The one-dimensional soft-Coulomb model of H₄⁺

Three electrons on a continuous line repel by w(r) = 1/√(r² + 0.25), in atomic units. Fixed nuclei of charges 1, 1, 1 and 1 at x = −3.75, −0.75, 1.75 and 3.75 attract each with v(x) = −1/√((x + 3.75)² + 0.25) − 1/√((x + 0.75)² + 0.25) − 1/√((x − 1.75)² + 0.25) − 1/√((x − 3.75)² + 0.25). E is the lowest doublet, and E′ the second doublet. Nuclear repulsion is not included.

Bounds, including those on v and orbital energies, are rounded outwards (lower ones down, upper ones up). Gaps come from the printed numbers.

Cutting the line at ±10 with Neumann conditions can only lower E, and v ≥ −0.447 outside. With one, two or three electrons out there, their repulsion dropped and the rest bounded as below, the energy is at least −4.269 − 0.447 = −4.716, −2.421 − 2 × 0.447 = −3.315 or −3 × 0.447 = −1.341. So a lower bound for |x| < 10 holds on the whole line, up to −4.716.

At the nuclei, v(−3.75) = −2 − 1/√9.25 − 1/√30.5 − 1/√56.5 = −2.643, v(−0.75) = −1/√9.25 − 2 − 1/√6.5 − 1/√20.5 = −2.942, v(1.75) = −1/√30.5 − 1/√6.5 − 2 − 1/√4.25 = −3.058 and v(3.75) = −1/√56.5 − 1/√20.5 − 1/√4.25 − 2 = −2.839. Inside the cuts, orbitals 1 to 4 have energies of at least −2.421, −2.162, −1.878, −1.767. Dropping w gives E ≥ −2 × 2.421 − 2.162 = −7.004.

A preliminary trial state gives E ≤ −5.62. Bazley's inequality w ≥ P[P(w + c)⁻¹P]⁻¹P − c holds for any projection P and shift c > 0. If P keeps the orbital products with energy under the cutoff −5.62 + 3c, all others stay at or above −5.62, and a finite matrix gives the bound. Projected singly, the pairs in the orbitals (1,1,2), even or odd under exchange, would trade means for harmonic means:
pair | number | ⟨w⟩ | 1/⟨1/(w + 0.2)⟩ − 0.2
(1,1) even | 1 | 0.931 | 0.694
(1,2) odd | 1.5 | 0.583 − 0.206 ≈ 0.377 | 0.333
(1,2) even | 0.5 | 0.583 + 0.206 ≈ 0.789 | 0.563
First order is about −7.004 + 0.931 + 1.5 × 0.377 + 0.5 × 0.789 ≈ −5.113. The cutoff −5.02 keeps 48 doublets and gives −5.634. The best trial state's main configurations in the first eight orbitals have these uncertified weights.
orbitals | energy | in that matrix's lowest state | in the best trial state
(1,1,3) | −2 × 2.421 − 1.878 = −6.720 | 0.3419 | 0.3336
(1,1,4) | −2 × 2.421 − 1.767 = −6.609 | 0.1921 | 0.1911
(1,1,2) | −2 × 2.421 − 2.162 = −7.004 | 0.1970 | 0.1787
(2,2,3) | −2 × 2.162 − 1.878 = −6.202 | 0.0699 | 0.0766
(1,3,4) | −2.421 − 1.878 − 1.767 = −6.066 | 0.0671 | 0.0716
(1,2,4) | −2.421 − 2.162 − 1.767 = −6.350 | 0.0321 | 0.0346
(2,2,4) | −2 × 2.162 − 1.767 = −6.091 | 0.0232 | 0.0253
all others | – | 0.0767 | 0.0885

Rayleigh–Ritz with walls at ±10 gives upper bounds, and gaps are relative to w's effect, 1.38.
c | cutoff | Neumann states | lower | upper | gap | time
0.2 | −5.02 | 48 | −5.634 | −5.621 | 0.94% | 40 ms
0.5 | −4.12 | 136 | −5.6292 | −5.6233 | 0.43% | 60 ms
1 | −2.62 | 409 | −5.6267 | −5.6245 | 0.16% | 0.14 s
2 | 0.38 | 1492 | −5.62560 | −5.62502 | 0.042% | 2.1 s
So −5.62560 ≤ E ≤ −5.62502. Removing electrons in turn (the least spin is lowest, by Lieb–Mattis) leaves H₄²⁺ in [−4.26881, −4.26879], costing 1.35621 to 1.35681, then H₄³⁺ in [−2.42095, −2.42094], costing 1.84784 to 1.84787.

The same method encloses the other state.
state | bound without w (inside the cuts) | main orbitals and weight | lower | upper | minus E
second doublet | −6.745 | (1,2,3), 38% | −5.57575 | −5.57544 | [0.04927, 0.05016]

Moving the four nuclei gives:
spacings | nuclear repulsion | that plus E | E′ − E
2, 1.5, 1 | 2.9079 | [−4.2206, −4.2146] | [0.3119, 0.3219]
2.5, 2, 1.5 | 2.1796 | [−4.0569, −4.0540] | [0.1298, 0.1359]
3, 2.5, 2 | 1.741074 | [−3.88453, −3.88394] | [0.04927, 0.05016]
3.5, 3, 2.5 | 1.4493 | [−3.75756, −3.75687] | [0.01636, 0.01753]
4.5, 4, 3.5 | 1.0855 | [−3.61592, −3.61579] | [0.00150, 0.00179]
The total rises at each step outwards.